Pairing of 14 active electrons in levels of a periodic 4×4 tight-binding lattice: quasi-spin bounds

The model keeps five levels at ε = 0, 2, 4, 6, 8 (in model units), with room for Ω = 1, 4, 6, 4, 1 time-reversed pairs. All 14 electrons are paired (seniority 0). With p_j pairs in level j, and S₊ = Σ S_j₊ creating a pair in any state,
H = 4 p₂ + 8 p₃ + 12 p₄ + 16 p₅ − G S₊S₋, G = 0.25.
Bound the lowest energy E in this sector.

Bounds are rounded outwards (lower ones down, upper ones up), and the terms that go into them to the safe side. Gaps come from the printed numbers, unless stated otherwise.

The levels are quasi-spins 1/2, 2, 3, 2, 1/2, with S_j₊S_j₋ = p_j(Ω_j − p_j + 1). The Fermi sea p = (1, 4, 2, 0, 0) gives E ≤ 32 − 0.25·(1·1 + 4·1 + 2·5) = 28.25. The total quasi-spin is ≤ 8, so its Casimir gives S₊S₋ ≤ 7·10 = 70 and E ≥ 32 − 0.25·70 = 14.5. The state φ that attains 70 fills each level to 7/16, and has energy (7/16)·128 − 17.5 ≤ 38.500.

Schur complement. The state φ draws 7 of 16 places without replacement, so its energy variance is (7·9/15)·[1280/16 − (128/16)²] ≤ 67.2. Orthogonal to φ the quasi-spin is ≤ 7, so S₊S₋ ≤ 6·9 and H ≥ 32 − 0.25·54 = 18.5. The lower root of (38.5 − E)(18.5 − E) = 67.2 gives E ≥ 15.569.

Pair vibrations (RPA). Close the lowest two levels, with five pairs and energy 16. Let b = S_j₋/√Ω_j above and S_j₊/√Ω_j below. Then b†b is at most the number of excitations and [b, b†] ≤ 1, so Bogoliubov's sum of squares for true bosons, if stable, still bounds H from below. Give the bosons the coupling 0.16, and bound the other 0.09 of G by the Casimir. The modes solve
1/z + 4/(z − 4) + 6/(8 − z) + 4/(12 − z) + 1/(16 − z) = 1/0.16.
At z = 6.3123 the left side is at most 0.15843 + 1.72988 + 3.55514 + 0.70328 + 0.10323 < 1/0.16, so this chemical potential is stable, and the roots below that are ≤ 0.1633 and 5.2547. Their shifts from the closed levels give the zero-point energy, and the two extra pairs count at the chemical potential, so E ≥ 16 + 2·6.3123 − (0.1633 − 0) − (5.2547 − 4) − 0.09·70 ≥ 20.906.

Two-level pieces. Write H as a sum of four pieces, each with one step of the spectrum and a share of G, so that E is at least the sum of their minima. With q pairs above level k, a piece is tridiagonal in q, for two quasi-spins that Perron–Frobenius makes maximal.
k | piece | quasi-spins | q | lowest ≥
1 | 4 q − 0.0025 S₊S₋ | 1/2, 15/2 | 6 to 7 | 23.8474
2 | 4 q − 0.155 S₊S₋ | 5/2, 11/2 | 2 to 7 | 2.8999
3 | 4 q − 0.09 S₊S₋ | 11/2, 5/2 | 0 to 5 | −3.5497
4 | 4 q − 0.0025 S₊S₋ | 15/2, 1/2 | 0 to 1 | −0.1576
Piece 1 has diagonal (23.8475, 27.8425) and off-diagonal −0.0025·(√63). Shifted by −23.8474, its pivots are 0.000100, 0.058 > 0.
Piece 2 has diagonal (4.125, 6.575, 9.645, 13.335, 17.645, 22.575) and off-diagonal −0.155·(√135, 16, √315, √288, √175). Shifted by −2.8999, its pivots are 1.23, 1.03, 0.760, 0.481, 0.353, 7.8 > 0.
Piece 4 has diagonal (−0.1575, 3.8475) and off-diagonal −0.0025·(√63). Shifted by 0.1576, its pivots are 0.000100, 0.068 > 0.
Summing all four, E ≥ 23.040.

Barta. No off-diagonal element of H is positive, so E is at least the least local energy Hψ/ψ of any ψ > 0. With the amplitude Π x_j^p_j on each placement of the 7 pairs, Hψ/ψ = Σ 2ε_j p_j − G[7 + (Σ p_j/x_j)(Σ (Ω_j − p_j) x_j)]. For x = 1, 0.91, 0.32, 0.18, 0.13, the five lowest of the 86 fillings p and the highest are
(1, 4, 2, 0, 0): 32 − 0.25·(7 + 11.6457·2.13) ≥ 24.048
(1, 0, 6, 0, 0): 48 − 0.25·(7 + 19.75·4.49) ≥ 24.080
(1, 0, 5, 1, 0): 52 − 0.25·(7 + 22.18056·4.63) ≥ 24.576
(0, 0, 2, 4, 1): 80 − 0.25·(7 + 36.1646·5.92) ≥ 24.726
(1, 0, 4, 2, 0): 56 − 0.25·(7 + 24.6112·4.77) ≥ 24.901
(0, 4, 0, 2, 1): 56 − 0.25·(7 + 23.1991·3.28) ≥ 35.226
So E ≥ 24.048.

The projected BCS state (S₁₊ + 0.54 S₂₊ + 0.16 S₃₊ + 0.062 S₄₊ + 0.037 S₅₊)⁷|0⟩/7! has a squared norm of about 0.000154, the t⁷ coefficient of (1 + t) (1 + 0.2916 t)⁴ (1 + 0.0256 t)⁶ (1 + 0.003844 t)⁴ (1 + 0.001369 t). It has ⟨p⟩ ≈ 0.966, 3.56, 2.17, 0.277, 0.0254 and, from unrounded values, Σ 2ε_j⟨p_j⟩ ≤ 35.32274 and ⟨S₊S₋⟩ ≥ 38.47876, so E ≤ 35.32274 − 0.25·38.47876 ≤ 25.7031. Barta's least and greatest local energies Hψ/ψ for a converged ψ > 0 (86 components, 20 ms) give 25.6678 ≤ E ≤ 25.6679, with ⟨p⟩ ≈ 0.965, 3.56, 2.19, 0.264, 0.0245. That upper bound is a gain of 2.5821 on the sea, of which this projected state misses 1.4%.

The column G = 0.25 gives the gap from each lower bound above to 25.6679, as a share of that gain. The other two use their own gains, and retuned, unrounded bounds.
method | G = 0.0625 | G = 0.25 | G = 1 | time
Casimir | 2768% | 433% | 57% | <1 ms
Schur | 4122% | 391% | 26% | <1 ms
bosons | 146% | 184% | 38% | 90 ms
two-level pieces | 551% | 102% | 8.6% | 50 ms
Barta | 245% | 63% | 4.0% | 40 ms